# A lower bound from sets of anticommuting Pauli strings: one C–F σ bond and one lone pair of the molecule B=CC(=C)F

The molecule C₃H₄BF (SMILES B=CC(=C)F, with its heavy atoms numbered from the left). Bond lengths in Å: C3–F 1.36. We keep 4 electrons in 3 localized RHF/6-31G* orbitals, and freeze the other 32. Filled in the mean field: 1 = σ(C3–F), 2 = p(F). Empty: 3 = σ*(C3–F).

H = Σ h_pq E_pq + ½ Σ (pq|rs) (E_pq E_rs − δ_qr E_ps), where E_pq = a†_p↑ a_q↑ + a†_p↓ a_q↓. It is defined by these rounded integrals, in units of 10 millihartree, with h_pq = h_qp and (pq|rs) = (qp|rs) = (rs|pq). Any others are zero.
h11 = −348, h22 = −295, h33 = −184, h13 = 51
(11|11) = 93, (11|22) = 75, (11|33) = 72, (22|22) = 88, (22|33) = 58, (33|33) = 68
(12|12) = 7, (13|13) = 18, (23|23) = 3
(11|13) = −14, (22|13) = −20, (33|13) = −2
(12|23) = −3

Proved bounds are rounded outwards, and the gaps between them come from the printed numbers. Means, estimates and other approximate numbers below are rounded one at a time, so a list of them can miss its exact total in the last digit, and one that shows as zero may just be small. The bounds and gains that are used to compare choices come from unrounded coefficients, so a proof with rounded ones can differ from them. Choices that are combined are tuned again together, so their gains do not simply add.

The aim is to bound the lowest energy E with two up and two down electrons from below, mainly by using which terms of H anticommute.

## Pauli strings

Give each spin orbital a qubit, and write a string as its 3 up qubits, a dot and its 3 down qubits. The Jordan–Wigner mapping turns an occupation into (1 − Z)/2, and a hop a†_p a_q + a†_q a_p into (XZ…ZX + YZ…ZY)/2, running from p to q. With fixed numbers of up and down electrons, exchanging X and Y in a half that has an even number of each, as all of ours do, leaves a string's mean unchanged, and so does exchanging the two halves, in a ground state that is even or odd under reversing all spins. So we may add up the coefficients of such equivalent strings, and later use whichever of them is convenient. Then E is the mean, in that ground state, of
−573.75 + 167 ZII·III + 123 IZI·III + 30.5 IIZ·III + 34 ZZI·III + 27 ZIZ·III + 23.25 ZII·ZII + 37.5 ZII·IZI + 36 ZII·IIZ + 27.5 IZZ·III + 22 IZI·IZI + 29 IZI·IIZ + 17 IIZ·IIZ + 17 XIX·III + 49 XZX·III + 14 XZX·ZII + 20 XZX·IZI + 2 XZX·IIZ + 7 XXI·XXI − 6 XXI·IXX + 18 XZX·XZX + 3 IXX·IXX

Each string P has P² = 1, so 1 ± P = (1 ± P)²/2 is a square. Bounding every string by itself gives E ≥ −573.75 − 709.75 = −1283.5.

## A trial state

H is small enough to diagonalize numerically, so we use the ground state and its energy to choose a short trial state, allowing up to nine configurations and 36 determinants in all. For an upper bound, mix these configurations, where |220⟩ means a†_1↑ a†_1↓ a†_2↑ a†_2↓ acting on the vacuum, and so on:
φ1 = |220⟩
φ2 = |022⟩
The determinant |220⟩ has the energy −2·348 − 2·295 + 93 + 88 + 4·75 − 2·7 = −819. By the Slater–Condon rules, the lower triangle of ⟨φi|H + 819|φj⟩ is
φ1: 0
φ2: 18, 243
Take ψ = 50 φ1 − 4 φ2. Then ⟨ψ|H + 819|ψ⟩ = −3312 and ⟨ψ|ψ⟩ = 2516, so E ≤ −819 − 3312/2516 ≤ −820.31.

## Using the numbers of electrons

A term c P wastes |c| + c ⟨P⟩, which we work out, like the later slacks and sums of squares, from unrounded means. In ψ, the strings with only Z waste about 330.0, and the others waste 133.1. But the numbers of electrons are fixed, so
M↑ = 1 + ZII·III + IZI·III + IIZ·III
is zero. So we can add ½ (M B + B M) for any B, which is the product M B without the pairs of strings that anticommute. Each string in B adds its coefficient to all its products with a single Z, so it can reduce several of them at once. We can also subtract a product (1 ± P)(1 ± P′) of commuting strings, which is a square, and wastes little if one factor nearly vanishes in ψ. We let B have a constant, each single Z and each hop with a nonzero (pq|rr), and allow every product in which P and P′ are single Z, or are ZZ that share a Z. We expect good multiples to cancel the strings whose signs are wrong for ψ, and to leave large ones with the right sign, as the next step will need those. To find the multiples, we don't use ψ, but look ahead, and tune them for a high bound together with sets of anticommuting strings of any size, with a small penalty on the products. We keep those multiples throughout, though others may suit single strings or pairs better. With multiples that were tuned numerically, together with anticommuting sets, adding
M↑ (−22 − 22.75 ZII·III − 11.25 IZI·III − 4.25 IIZ·III − 23.25 III·ZII − 16.25 III·IZI − 12.75 III·IIZ − 17.25 XZX·III − 20 III·XZX)
and subtracting
5.75(1 + IZI·III)(1 + III·IZI) + 4.25(1 − IIZ·III)(1 − III·IIZ)
leaves the constant −644 and these strings.

| string | coefficient | mean in ψ |
| --- | --- | --- |
| ZII·III | 99 | −0.99 |
| IZI·III | 62 | −1.00 |
| ZII·IZI | −2 | 0.99 |
| IZZ·III | 12 | −0.99 |
| XIX·III | −0.25 | 0.00 |
| XZX·III | 11.75 | 0.00 |
| XZX·ZII | −6 | 0.00 |
| XZX·IIZ | −18 | 0.00 |
| XXI·XXI | 7 | 0.00 |
| XXI·IXX | −6 | 0.00 |
| XZX·XZX | 18 | −0.16 |
| IXX·IXX | 3 | 0.00 |

The products waste about 0.1. Now the strings with only Z waste about 1.4 and the others 67.1, and bounding each by itself gives E ≥ −644 − 245 = −889.

## Pairs of anticommuting strings

Two strings anticommute when the number of places at which they have different letters, neither of them I, is odd. If all the strings in A = Σ c P anticommute with each other, their cross terms cancel and A² = Σ c². So for any r ≥ √(Σ c²), r + A ≥ (r + A)²/2r ≥ 0, and the whole set costs r in place of Σ |c|. We take r to be that root, rounded up. A small term x that joins a large term z then adds only about x²/2z. So we expect a string whose mean is small to do best with a partner that is large and already has the right sign. A large string can be divided among several sets, and it is best divided in proportion to the sizes of its partners.

Searching numerically through the 49 inequivalent pairs for the best bound, and then dropping any that add little, gives these.

| set | r | slack in ψ |
| --- | --- | --- |
| 24.3 ZII·III + 11.75 XZX·III | 27 | 3.01 |
| 12.4 ZII·III − 6 XZX·ZII | 13.78 | 1.54 |
| 37.1 ZII·III − 18 XZX·IIZ | 41.24 | 4.61 |
| 27.1 IZI·III + 7 XXI·XXI | 27.99 | 0.89 |
| 23.3 IZI·III − 6 XXI·IYY | 24.07 | 0.77 |
| 25.2 ZII·III + 12.2 XZX·XZX | 28 | 1.18 |
| 12 IZZ·III + 5.8 XZX·XZX | 13.33 | 0.56 |
| 11.6 IZI·III + 3 IYY·IXX | 11.99 | 0.39 |

That leaves, outside any set,
−2 ZII·IZI − 0.25 XIX·III
whose sizes add up to 2.25, with a slack of about 0.28 in ψ.
Hence E ≥ −644 − 27 − 13.78 − 41.24 − 27.99 − 24.07 − 28 − 13.33 − 11.99 − 2.25 = −833.65.

## Larger sets

The same square shows that the means of anticommuting strings obey the uncertainty relation Σ ⟨P⟩² ≤ 1. The bound above, with its best shares, would be reached if each string had the mean −c/r of its set, or ±1 outside any set. A larger set can help only if those means break the relation. Repeat the numerical search, with sets of any size. Its result includes four larger sets. The table has the three with the largest r, and for comparison four random sets, cut to their three largest strings. The last column is what each would add alone to the pairs' bound (computed, not proved).

| source | strings | means that reach the bound | their sum of squares | the same sum in ψ | gain |
| --- | --- | --- | --- | --- | --- |
| the search | ZII·III, XZX·IIZ, XXI·XXI, YYI·IYY, XZX·YZY | −0.90, 0.44, −0.25, 0.25, −0.44 | 1.31 | 1.00 | 5.1 |
| the search | IZI·III, XXI·XXI, XXI·IYY, IYY·YYI, IYY·IXX | −0.97, −0.25, 0.25, 0.25, −0.25 | 1.19 | 1.00 | 1.4 |
| the search | ZII·III, XZX·III, XXI·XXI, XXI·IYY | −0.90, −0.44, −0.25, 0.25 | 1.12 | 0.97 | 1.0 |
| random | IZZ·III, XZX·IIZ, XZX·YZY | −0.90, 0.44, −0.44 | 1.19 | 1.00 | 1.2 |
| random | IZZ·III, YYI·XXI, YYI·IYY | −0.90, −0.25, 0.25 | 0.93 | 0.97 | 0.0 |
| random | XZX·III, ZII·XZX, XXI·IYY | −0.44, 0.44, 0.25 | 0.44 | 0.00 | 0.0 |
| random | ZII·XZX, YYI·IYY, IYY·XXI | 0.44, 0.25, 0.25 | 0.31 | 0.00 | 0.0 |

In full, that search gives these sets.

| set | r | slack in ψ |
| --- | --- | --- |
| 33 ZII·III + 11.75 XZX·III + 1.4 XXI·XXI − 0.9 XXI·IYY | 35.07 | 2.49 |
| 12 IZZ·III − 6 XZX·ZII + 0.5 YYI·XXI − 0.3 XXI·IYY + 3 XZX·XZX | 13.77 | 1.45 |
| 66 ZII·III − 18 XZX·IIZ + 2.7 XXI·XXI − 1.8 YYI·IYY + 15 XZX·YZY | 70.12 | 2.57 |
| 62 IZI·III + 2.4 XXI·XXI − 1.5 XXI·IYY − 1.5 IYY·YYI + 3 IYY·IXX | 62.16 | 0.16 |

That leaves, outside any set,
−2 ZII·IZI − 0.25 XIX·III
whose sizes add up to 2.25, with a slack of about 0.28 in ψ.
Hence E ≥ −644 − 35.07 − 13.77 − 70.12 − 62.16 − 2.25 = −827.37.

## Result

So −827.37 ≤ E ≤ −820.31 is proved for this Hamiltonian. The window is 7.06 wide (about 71 millihartree). Diagonalizing in floating point gives E ≈ −820.38, which isn't part of the proof.

# The same method for one C–F σ bond and one lone pair of the molecule B=CC(=C)F with its C3–F bond stretched to 2.10 Å

The molecule C₃H₄BF (SMILES B=CC(=C)F, with its heavy atoms numbered from the left), with its C3–F bond stretched from 1.36 to 2.10 Å. We keep 4 electrons in 3 localized RHF/6-31G* orbitals, and freeze the other 32. Filled in the mean field: 1 = σ(C3–F), 2 = p(F). Empty: 3 = σ*(C3–F). Only the repulsion integrals that round to at least 20 millihartree in size are kept, and the mean field of the others is included in h.

H = Σ h_pq E_pq + ½ Σ (pq|rs) (E_pq E_rs − δ_qr E_ps), where E_pq = a†_p↑ a_q↑ + a†_p↓ a_q↓. It is defined by these rounded integrals, in units of 10 millihartree, with h_pq = h_qp and (pq|rs) = (qp|rs) = (rs|pq). Any others are zero.
h11 = −255, h22 = −272, h33 = −140, h13 = 55
(11|11) = 70, (11|22) = 68, (11|33) = 47, (22|22) = 89, (22|33) = 40, (33|33) = 58
(12|12) = 4, (13|13) = 15
(11|13) = −15, (22|13) = −21, (33|13) = 5
(12|23) = −2

The aim is to bound the lowest energy E with two up and two down electrons from below, mainly by using which terms of H anticommute.

## Pauli strings

Give each spin orbital a qubit, and write a string as its 3 up qubits, a dot and its 3 down qubits. With fixed numbers of up and down electrons, exchanging X and Y in a half that has an even number of each, as all of ours do, leaves a string's mean unchanged, and so does exchanging the two halves, in a ground state that is even or odd under reversing all spins. So we may add up the coefficients of such equivalent strings, and later use whichever of them is convenient. Then E is the mean, in that ground state, of
−467.25 + 114.5 ZII·III + 121.5 IZI·III + 31.5 IIZ·III + 32 ZZI·III + 16 ZIZ·III + 17.5 ZII·ZII + 34 ZII·IZI + 23.5 ZII·IIZ + 20 IZZ·III + 22.25 IZI·IZI + 20 IZI·IIZ + 14.5 IIZ·IIZ + 19 XIX·III + 60 XZX·III + 15 XZX·ZII + 21 XZX·IZI − 5 XZX·IIZ + 4 XXI·XXI − 4 XXI·IXX + 15 XZX·XZX

Bounding every string by itself gives E ≥ −467.25 − 610.25 = −1077.5.

## A trial state

H is small enough to diagonalize numerically, so we use the ground state and its energy to choose a short trial state, allowing up to nine configurations and 36 determinants in all. For an upper bound, mix these configurations, where |↑2↓⟩ means a†_1↑ a†_2↑ a†_2↓ a†_3↓ acting on the vacuum, and so on:
φ1 = |220⟩
φ2 = |022⟩
φ3 = |↑2↓⟩ − |↓2↑⟩
The determinant |220⟩ has the energy −2·255 − 2·272 + 70 + 89 + 4·68 − 2·4 = −631. By the Slater–Condon rules, the lower triangle of ⟨φi|H + 631|φj⟩ is
φ1: 0
φ2: 15, 114
φ3: 0, 40, 110
Take ψ = 20 φ1 − 3 φ2 + φ3. Then ⟨ψ|H + 631|ψ⟩ = −904 and ⟨ψ|ψ⟩ = 411, so E ≤ −631 − 904/411 ≤ −633.19.

## Using the numbers of electrons

A term c P wastes |c| + c ⟨P⟩, which we work out, like the later slacks and sums of squares, from unrounded means. In ψ, the strings with only Z waste about 306.2, and the others waste 138.1. But the numbers of electrons are fixed, so
M↑ = 1 + ZII·III + IZI·III + IIZ·III
is zero. So we can add ½ (M B + B M) for any B, which is the product M B without the pairs of strings that anticommute. With multiples that were tuned numerically, together with anticommuting sets, adding
M↑ (−63.25 − 15 ZII·III − 17 IZI·III − 18.25 III·ZII − 21 III·IZI + III·IIZ − 19 XZX·III − 21 III·XZX)
and subtracting
1.25(1 + IZI·III)(1 + III·IZI) + 15.5(1 − IIZ·III)(1 − III·IIZ)
leaves the constant −579.25 and these strings.

| string | coefficient | mean in ψ |
| --- | --- | --- |
| ZII·III | 18 | −0.95 |
| IZI·III | 17.75 | −1.00 |
| IIZ·III | 0.25 | 0.95 |
| ZIZ·III | 1 | −1.00 |
| ZII·ZII | −0.75 | 0.99 |
| ZII·IZI | −5.25 | 0.95 |
| ZII·IIZ | 6.25 | −0.99 |
| IZZ·III | 3 | −0.95 |
| XZX·III | 20 | 0.08 |
| XZX·ZII | −6 | −0.11 |
| XZX·IIZ | −26 | 0.11 |
| XXI·XXI | 4 | 0.00 |
| XXI·IXX | −4 | 0.00 |
| XZX·XZX | 15 | −0.29 |

The products waste about 1.4. Now the strings with only Z waste about 1.8 and the others 70.1, and bounding each by itself gives E ≥ −579.25 − 127.25 = −706.5.

## Pairs of anticommuting strings

Searching numerically through the 48 inequivalent pairs for the best bound, and then dropping any that add little, gives these.

| set | r | slack in ψ |
| --- | --- | --- |
| 18 ZII·III + 20 XZX·III | 26.91 | 11.44 |
| −5.25 ZII·IZI − 5.7 XZX·IIZ | 7.75 | 2.12 |
| 3 IZZ·III − 3.3 XZX·IIZ | 4.46 | 1.24 |
| 6.25 ZII·IIZ − 6.8 IIZ·XZX | 9.24 | 2.29 |
| 8.9 IZI·III + 4 XXI·XXI | 9.76 | 0.86 |
| 8.85 IZI·III − 4 XXI·IYY | 9.72 | 0.87 |
| −6 XZX·ZII + 5.5 XZX·XZX | 8.14 | 7.23 |
| −10.2 XZX·IIZ + 9.5 XZX·YZY | 13.94 | 10.07 |

That leaves, outside any set,
0.25 IIZ·III + ZIZ·III − 0.75 ZII·ZII
whose sizes add up to 2, with a slack of about 0.50 in ψ.
Hence E ≥ −579.25 − 26.91 − 7.75 − 4.46 − 9.24 − 9.76 − 9.72 − 8.14 − 13.94 − 2 = −671.17.

## Larger sets

Repeat the numerical search, with sets of any size. Its result includes six larger sets. The table has the three with the largest r, and for comparison four random sets, cut to their three largest strings. The last column is what each would add alone to the pairs' bound (computed, not proved).

| source | strings | means that reach the bound | their sum of squares | the same sum in ψ | gain |
| --- | --- | --- | --- | --- | --- |
| the search | ZII·III, XZX·IIZ, XXI·XXI, YYI·IYY, XZX·YZY | −0.67, 0.74, −0.41, 0.41, −0.68 | 1.79 | 1.00 | 3.7 |
| the search | IZI·III, XXI·XXI, XXI·IYY, IYY·YYI | −0.91, −0.41, 0.41, 0.41 | 1.34 | 1.00 | 1.1 |
| the search | ZII·IIZ, XZX·III, IIZ·XZX, XXI·XXI | −0.68, −0.74, 0.74, −0.41 | 1.72 | 1.00 | 3.3 |
| random | ZII·III, XZX·ZII, XZX·XZX | −0.67, 0.74, −0.68 | 1.45 | 1.00 | 1.7 |
| random | ZII·IZI, XZX·ZII, XZX·XZX | 0.68, 0.74, −0.68 | 1.46 | 1.00 | 1.8 |
| random | ZII·IZI, XZX·IIZ, XZX·XZX | 0.68, 0.74, −0.68 | 1.46 | 1.00 | 2.6 |
| random | XZX·III, ZII·XZX, XXI·IYY | −0.74, 0.74, 0.41 | 1.26 | 0.02 | 0.4 |

In full, that search gives these sets.

| set | r | slack in ψ |
| --- | --- | --- |
| 3.15 ZII·IIZ + 7.2 XZX·III − 6.1 IIZ·XZX + 0.6 XXI·XXI | 9.97 | 6.76 |
| 3.1 ZII·IIZ + 7.2 XZX·III − 6 ZII·XZX + 0.6 XXI·YYI | 9.89 | 8.09 |
| 18 ZII·III − 17.1 XZX·IIZ + 1.5 XXI·XXI − 1.6 YYI·IYY + 12.9 XZX·YZY | 28.07 | 5.33 |
| 3 IZZ·III − 2.8 XZX·IIZ + 0.3 XXI·XXI − 0.2 YYI·IYY + 2.1 XZX·YZY | 4.63 | 0.86 |
| −5.25 ZII·IZI + 5.6 XZX·III − 0.4 IXX·XXI | 7.69 | 3.16 |
| 17.75 IZI·III + XXI·XXI − 0.9 XXI·IYY − 0.9 IYY·YYI | 17.83 | 0.08 |

That leaves, outside any set,
0.25 IIZ·III + ZIZ·III − 0.75 ZII·ZII
whose sizes add up to 2, with a slack of about 0.50 in ψ.
Hence E ≥ −579.25 − 9.97 − 9.89 − 28.07 − 4.63 − 7.69 − 17.83 − 2 = −659.33.

## Result

So −659.33 ≤ E ≤ −633.19 is proved for this Hamiltonian. The window is 26.14 wide (about 261 millihartree). Diagonalizing in floating point gives E ≈ −633.20, which isn't part of the proof.

# The same method for the π electrons of the formamidinium ion with its N1–C and C–N3 bonds stretched to 1.50 Å

The formamidinium ion (CH₅N₂⁺, SMILES NC=[NH2+], with its heavy atoms numbered from the left), with its N1–C and C–N3 bonds stretched from 1.30 to 1.50 Å. We keep 4 electrons in 3 delocalized RHF/6-31G orbitals, named by their main parts, and freeze the other 20. Filled in the mean field: 1 = p(N1) + p(C) + p(N3), 2 = p(N1) − p(N3). Empty: 3 = p(N1) − p(C) + p(N3). Only the repulsion integrals that round to at least 20 millihartree in size are kept, and the mean field of the others is included in h.

H = Σ h_pq E_pq + ½ Σ (pq|rs) (E_pq E_rs − δ_qr E_ps), where E_pq = a†_p↑ a_q↑ + a†_p↓ a_q↓. It is defined by these rounded integrals, in units of 10 millihartree, with h_pq = h_qp and (pq|rs) = (qp|rs) = (rs|pq). Any others are zero.
h11 = −173, h22 = −166, h33 = −144, h13 = −1
(11|11) = 39, (11|22) = 39, (11|33) = 40, (22|22) = 42, (22|33) = 36, (33|33) = 50
(12|12) = 17, (13|13) = 9, (23|23) = 8
(22|13) = 6, (33|13) = −7
(12|23) = 11

The aim is to bound the lowest energy E with two up and two down electrons from below, mainly by using which terms of H anticommute.

## Pauli strings

Give each spin orbital a qubit, and write a string as its 3 up qubits, a dot and its 3 down qubits. With fixed numbers of up and down electrons, exchanging X and Y in a half that has an even number of each, as all of ours do, leaves a string's mean unchanged, and so does exchanging the two halves, in a ground state that is even or odd under reversing all spins. So we may add up the coefficients of such equivalent strings, and later use whichever of them is convenient. Then E is the mean, in that ground state, of
−352.25 + 87.5 ZII·III + 82.5 IZI·III + 51.5 IIZ·III + 11 ZZI·III + 15.5 ZIZ·III + 9.75 ZII·ZII + 19.5 ZII·IZI + 20 ZII·IIZ + 14 IZZ·III + 10.5 IZI·IZI + 18 IZI·IIZ + 12.5 IIZ·IIZ + 5 XIX·III − 8 XZX·III − 6 XZX·IZI + 7 XZX·IIZ + 17 XXI·XXI + 22 XXI·IXX + 9 XZX·XZX + 8 IXX·IXX

Bounding every string by itself gives E ≥ −352.25 − 434.25 = −786.5.

## A trial state

H is small enough to diagonalize numerically, so we use the ground state and its energy to choose a short trial state, allowing up to nine configurations and 36 determinants in all. For an upper bound, mix these configurations, where |220⟩ means a†_1↑ a†_1↓ a†_2↑ a†_2↓ acting on the vacuum, and so on:
φ1 = |220⟩
φ2 = |022⟩
φ3 = |202⟩
The determinant |220⟩ has the energy −2·173 − 2·166 + 39 + 42 + 4·39 − 2·17 = −475. By the Slater–Condon rules, the lower triangle of ⟨φi|H + 475|φj⟩ is
φ1: 0
φ2: 9, 75
φ3: 8, 17, 72
Take ψ = 10 φ1 − φ2 − φ3. Then ⟨ψ|H + 475|ψ⟩ = −159 and ⟨ψ|ψ⟩ = 102, so E ≤ −475 − 159/102 ≤ −476.55.

## Using the numbers of electrons

A term c P wastes |c| + c ⟨P⟩, which we work out, like the later slacks and sums of squares, from unrounded means. In ψ, the strings with only Z waste about 230.9, and the others waste 79.0. But the numbers of electrons are fixed, so
M↑ = 1 + ZII·III + IZI·III + IIZ·III
is zero. So we can add ½ (M B + B M) for any B, which is the product M B without the pairs of strings that anticommute. With multiples that were tuned numerically, together with anticommuting sets, adding
M↑ (−46.75 − 6 ZII·III − 5 IZI·III − IIZ·III − 9.75 III·ZII − 9.75 III·IZI − 8.25 III·IIZ)
and subtracting
0.75(1 + IZI·III)(1 + III·IZI) + 2.25(1 − IIZ·III)(1 − III·IIZ) + 2(1 + ZIZ·III)(1 + ZII·IIZ)
leaves the constant −416 and these strings.

| string | coefficient | mean in ψ |
| --- | --- | --- |
| ZII·III | 25 | −0.98 |
| IZI·III | 19.5 | −0.98 |
| ZIZ·III | 6.5 | −0.98 |
| IZZ·III | 8 | −0.98 |
| XIX·III | 5 | 0.00 |
| XZX·III | −8 | 0.00 |
| XZX·IZI | −6 | 0.00 |
| XZX·IIZ | 7 | 0.00 |
| XXI·XXI | 17 | 0.02 |
| XXI·IXX | 22 | 0.00 |
| XZX·XZX | 9 | −0.20 |
| IXX·IXX | 8 | −0.20 |

The products waste about 0.3. Now the strings with only Z waste about 1.2 and the others 79.0, and bounding each by itself gives E ≥ −416 − 141 = −557.

## Pairs of anticommuting strings

Searching numerically through the 43 inequivalent pairs for the best bound, and then dropping any that add little, gives these.

| set | r | slack in ψ |
| --- | --- | --- |
| 6.4 ZII·III − 6 XZX·IZI | 8.78 | 2.51 |
| −8 XZX·III + 7 IIZ·XZX | 10.64 | 10.64 |
| 19.5 IZI·III + 17 XXI·XXI | 25.87 | 7.09 |
| 18.6 ZII·III + 17.3 YYI·IYY | 25.41 | 7.17 |
| 5 XIX·III + 4.7 YYI·IYY | 6.87 | 6.87 |
| 8 IZZ·III + 9 XZX·YZY | 12.05 | 2.44 |
| 6.5 ZIZ·III + 8 IYY·IXX | 10.31 | 2.37 |

Hence E ≥ −416 − 8.78 − 10.64 − 25.87 − 25.41 − 6.87 − 12.05 − 10.31 = −515.93.

## Larger sets

Repeat the numerical search, with sets of any size. Its result includes six larger sets. The table has the three with the largest r, and for comparison four random sets, cut to their three largest strings. The last column is what each would add alone to the pairs' bound (computed, not proved).

| source | strings | means that reach the bound | their sum of squares | the same sum in ψ | gain |
| --- | --- | --- | --- | --- | --- |
| the search | IZI·III, XXI·XXI, XXI·IYY, IYY·YYI, IYY·IXX | −0.75, −0.66, −0.68, −0.68, −0.78 | 2.53 | 1.00 | 9.4 |
| the search | ZII·III, XZX·IIZ, XXI·XXI, YYI·IYY, XZX·YZY | −0.73, −0.66, −0.66, −0.68, −0.75 | 2.42 | 1.00 | 8.2 |
| the search | ZII·III, XZX·III, XXI·XXI, XXI·IYY | −0.73, 0.75, −0.66, −0.68 | 2.00 | 0.96 | 6.0 |
| random | IZZ·III, XXI·XXI, XXI·IYY | −0.66, −0.66, −0.68 | 1.34 | 0.96 | 0.4 |
| random | XZX·IZI, IYY·XXI, IYY·IYY | 0.68, −0.68, −0.78 | 1.53 | 0.04 | 0.8 |
| random | IIZ·XZX, YYI·XXI, IYY·IYY | −0.66, −0.66, −0.78 | 1.47 | 0.04 | 0.5 |
| random | IIZ·XZX, YYI·IXX, IYY·YYI | −0.66, −0.68, −0.68 | 1.36 | 0.00 | 0.4 |

In full, that search gives these sets.

| set | r | slack in ψ |
| --- | --- | --- |
| 8.2 ZII·III − 8 XZX·III + 2.7 XXI·XXI + 2.5 XXI·IYY | 12.04 | 4.05 |
| 5.1 ZII·III + 5 XIX·III + 1.7 YYI·XXI + 1.6 YYI·IYY | 7.52 | 2.55 |
| 8 IZZ·III − 6 XZX·IZI + 2.3 YYI·XXI + 2.2 YYI·IYY | 10.5 | 2.70 |
| 11.7 ZII·III + 7 XZX·IIZ + 3.8 XXI·XXI + 3.6 YYI·IYY + 9 XZX·YZY | 17.16 | 4.00 |
| 19.5 IZI·III + 4.9 XXI·XXI + 4.6 XXI·IYY + 4.5 IYY·YYI + 6 IYY·IXX | 21.95 | 1.75 |
| 6.5 ZIZ·III + 1.6 XXI·XXI + 1.5 XXI·IYY + 1.5 IYY·YYI + 2 IYY·IXX | 7.31 | 0.58 |

Hence E ≥ −416 − 12.04 − 7.52 − 10.5 − 17.16 − 21.95 − 7.31 = −492.48.

## Result

So −492.48 ≤ E ≤ −476.55 is proved for this Hamiltonian. The window is 15.93 wide (about 159 millihartree). Diagonalizing in floating point gives E ≈ −476.71, which isn't part of the proof.

# The same method for the π electrons of the formamidinium ion with its N1–C and C–N3 bonds stretched to 2.15 Å

The formamidinium ion (CH₅N₂⁺, SMILES NC=[NH2+], with its heavy atoms numbered from the left), with its N1–C and C–N3 bonds stretched from 1.30 to 2.15 Å. We keep 4 electrons in 3 delocalized RHF/6-31G orbitals, named by their main parts, and freeze the other 20. Filled in the mean field: 1 = p(N1) + p(N3), 2 = p(N1) − p(N3). Empty: 3 = p(C). Only the repulsion integrals that round to at least 20 millihartree in size are kept, and the mean field of the others is included in h.

H = Σ h_pq E_pq + ½ Σ (pq|rs) (E_pq E_rs − δ_qr E_ps), where E_pq = a†_p↑ a_q↑ + a†_p↓ a_q↓. It is defined by these rounded integrals, in units of 10 millihartree, with h_pq = h_qp and (pq|rs) = (qp|rs) = (rs|pq). Any others are zero.
h11 = −156, h22 = −156, h33 = −115, h13 = 6
(11|11) = 38, (11|22) = 39, (11|33) = 25, (22|22) = 40, (22|33) = 24, (33|33) = 58
(12|12) = 25, (13|13) = 2
(11|13) = −4, (22|13) = −4, (33|13) = 6
(12|23) = −6

The aim is to bound the lowest energy E with two up and two down electrons from below, mainly by using which terms of H anticommute.

## Pauli strings

Give each spin orbital a qubit, and write a string as its 3 up qubits, a dot and its 3 down qubits. With fixed numbers of up and down electrons, exchanging X and Y in a half that has an even number of each, as all of ours do, leaves a string's mean unchanged, and so does exchanging the two halves, in a ground state that is even or odd under reversing all spins. So we may add up the coefficients of such equivalent strings, and later use whichever of them is convenient. Then E is the mean, in that ground state, of
−318.5 + 86.5 ZII·III + 85.5 IZI·III + 38 IIZ·III + 7 ZZI·III + 11.5 ZIZ·III + 9.5 ZII·ZII + 19.5 ZII·IZI + 12.5 ZII·IIZ + 12 IZZ·III + 10 IZI·IZI + 12 IZI·IIZ + 14.5 IIZ·IIZ − 2 XIX·III + 12 XZX·III + 4 XZX·ZII + 4 XZX·IZI − 6 XZX·IIZ + 25 XXI·XXI − 12 XXI·IXX + 2 XZX·XZX

Bounding every string by itself gives E ≥ −318.5 − 385.5 = −704.

## A trial state

H is small enough to diagonalize numerically, so we use the ground state and its energy to choose a short trial state, allowing up to nine configurations and 36 determinants in all. For an upper bound, mix these configurations, where |220⟩ means a†_1↑ a†_1↓ a†_2↑ a†_2↓ acting on the vacuum, and so on:
φ1 = |220⟩
φ2 = |022⟩
The determinant |220⟩ has the energy −2·156 − 2·156 + 38 + 40 + 4·39 − 2·25 = −440. By the Slater–Condon rules, the lower triangle of ⟨φi|H + 440|φj⟩ is
φ1: 0
φ2: 2, 92
Take ψ = 50 φ1 − φ2. Then ⟨ψ|H + 440|ψ⟩ = −108 and ⟨ψ|ψ⟩ = 2501, so E ≤ −440 − 108/2501 ≤ −440.04.

## Using the numbers of electrons

A term c P wastes |c| + c ⟨P⟩, which we work out, like the later slacks and sums of squares, from unrounded means. In ψ, the strings with only Z waste about 197.0, and the others waste 66.9. But the numbers of electrons are fixed, so
M↑ = 1 + ZII·III + IZI·III + IIZ·III
is zero. So we can add ½ (M B + B M) for any B, which is the product M B without the pairs of strings that anticommute. With multiples that were tuned numerically, together with anticommuting sets, adding
M↑ (−57.75 − 4 ZII·III − 3 IZI·III − 1.25 IIZ·III − 9.5 III·ZII − 10 III·IZI − 2 III·IIZ − 4 III·XZX)
and subtracting
11.5(1 − IIZ·III)(1 − III·IIZ) + (1 + ZIZ·III)(1 + ZII·IIZ)
leaves the constant −397 and these strings.

| string | coefficient | mean in ψ |
| --- | --- | --- |
| ZII·III | 15.25 | −1.00 |
| IZI·III | 14.75 | −1.00 |
| ZIZ·III | 5.25 | −1.00 |
| IZZ·III | 7.75 | −1.00 |
| XIX·III | −2 | 0.00 |
| XZX·III | 8 | 0.00 |
| XZX·IIZ | −10 | 0.00 |
| XXI·XXI | 25 | 0.00 |
| XXI·IXX | −12 | 0.00 |
| XZX·XZX | 2 | −0.04 |

The products waste about 0.0. Now the strings with only Z waste about 0.0 and the others 58.9, and bounding each by itself gives E ≥ −397 − 102 = −499.

## Pairs of anticommuting strings

Searching numerically through the 29 inequivalent pairs for the best bound, and then dropping any that add little, gives these.

| set | r | slack in ψ |
| --- | --- | --- |
| 7.75 IZZ·III + 8 XZX·III | 11.14 | 3.40 |
| 9.95 ZII·III − 10 XZX·IIZ | 14.11 | 4.17 |
| 14.75 IZI·III + 14.7 XXI·XXI | 20.83 | 6.08 |
| 5.3 ZII·III + 5.3 YYI·XXI | 7.5 | 2.20 |
| 5.25 ZIZ·III − 5.2 XXI·IYY | 7.39 | 2.14 |
| 3 YYI·XXI − 3 YYI·IYY | 4.25 | 4.25 |
| 2 XXI·XXI + 2 XZX·YZY | 2.83 | 2.75 |
| −1.9 XXI·IYY − 1.9 IYY·YYI | 2.69 | 2.69 |

That leaves, outside any set,
−2 XIX·III
whose sizes add up to 2, with a slack of about 2.00 in ψ.
Hence E ≥ −397 − 11.14 − 14.11 − 20.83 − 7.5 − 7.39 − 4.25 − 2.83 − 2.69 − 2 = −469.74.

## Larger sets

Repeat the numerical search, with sets of any size. Its result includes five larger sets. The table has the three with the largest r, and for comparison four random sets, cut to their three largest strings. The last column is what each would add alone to the pairs' bound (computed, not proved).

| source | strings | means that reach the bound | their sum of squares | the same sum in ψ | gain |
| --- | --- | --- | --- | --- | --- |
| the search | IZI·III, XXI·XXI, XXI·IYY, IYY·YYI | −0.71, −0.71, 0.71, 0.71 | 2.00 | 1.00 | 5.5 |
| the search | ZII·III, XZX·III, XXI·XXI, XXI·IYY | −0.71, −0.72, −0.71, 0.71 | 2.02 | 1.00 | 5.2 |
| the search | IZZ·III, XZX·IIZ, XXI·XXI, YYI·IYY, XZX·YZY | −0.70, 0.71, −0.71, 0.71, −0.71 | 2.48 | 1.00 | 5.3 |
| random | IZZ·III, YYI·XXI, YYI·IYY | −0.70, −0.71, 0.71 | 1.48 | 1.00 | 1.4 |
| random | XIX·III, IIZ·XZX, YYI·XXI | 1.00, 0.71, −0.71 | 2.00 | 0.00 | 1.5 |
| random | XZX·III, IIZ·XZX, XXI·XXI | −0.72, 0.71, −0.71 | 1.52 | 0.00 | 1.1 |
| random | XZX·III, XXI·XXI, XXI·IYY | −0.72, −0.71, 0.71 | 1.52 | 0.00 | 1.6 |

In full, that search gives these sets.

| set | r | slack in ψ |
| --- | --- | --- |
| 12.15 ZII·III + 8 XZX·III + 7.1 XXI·XXI − 2.4 XXI·IYY | 16.37 | 4.23 |
| 3.1 ZII·III − 2 XIX·III + 1.8 YYI·XXI − 0.6 YYI·IYY | 4.15 | 1.05 |
| 7.75 IZZ·III − 10 XZX·IIZ + 6.2 XXI·XXI − 2.1 YYI·IYY + 2 XZX·YZY | 14.39 | 6.57 |
| 14.75 IZI·III + 7.3 XXI·XXI − 2.5 XXI·IYY − 2.6 IYY·YYI | 16.85 | 2.10 |
| 5.25 ZIZ·III + 2.6 XXI·XXI − 0.9 XXI·IYY − 0.9 IYY·YYI | 6 | 0.75 |

Hence E ≥ −397 − 16.37 − 4.15 − 14.39 − 16.85 − 6 = −454.76.

## Result

So −454.76 ≤ E ≤ −440.04 is proved for this Hamiltonian. The window is 14.72 wide (about 147 millihartree). Diagonalizing in floating point gives E ≈ −440.05, which isn't part of the proof.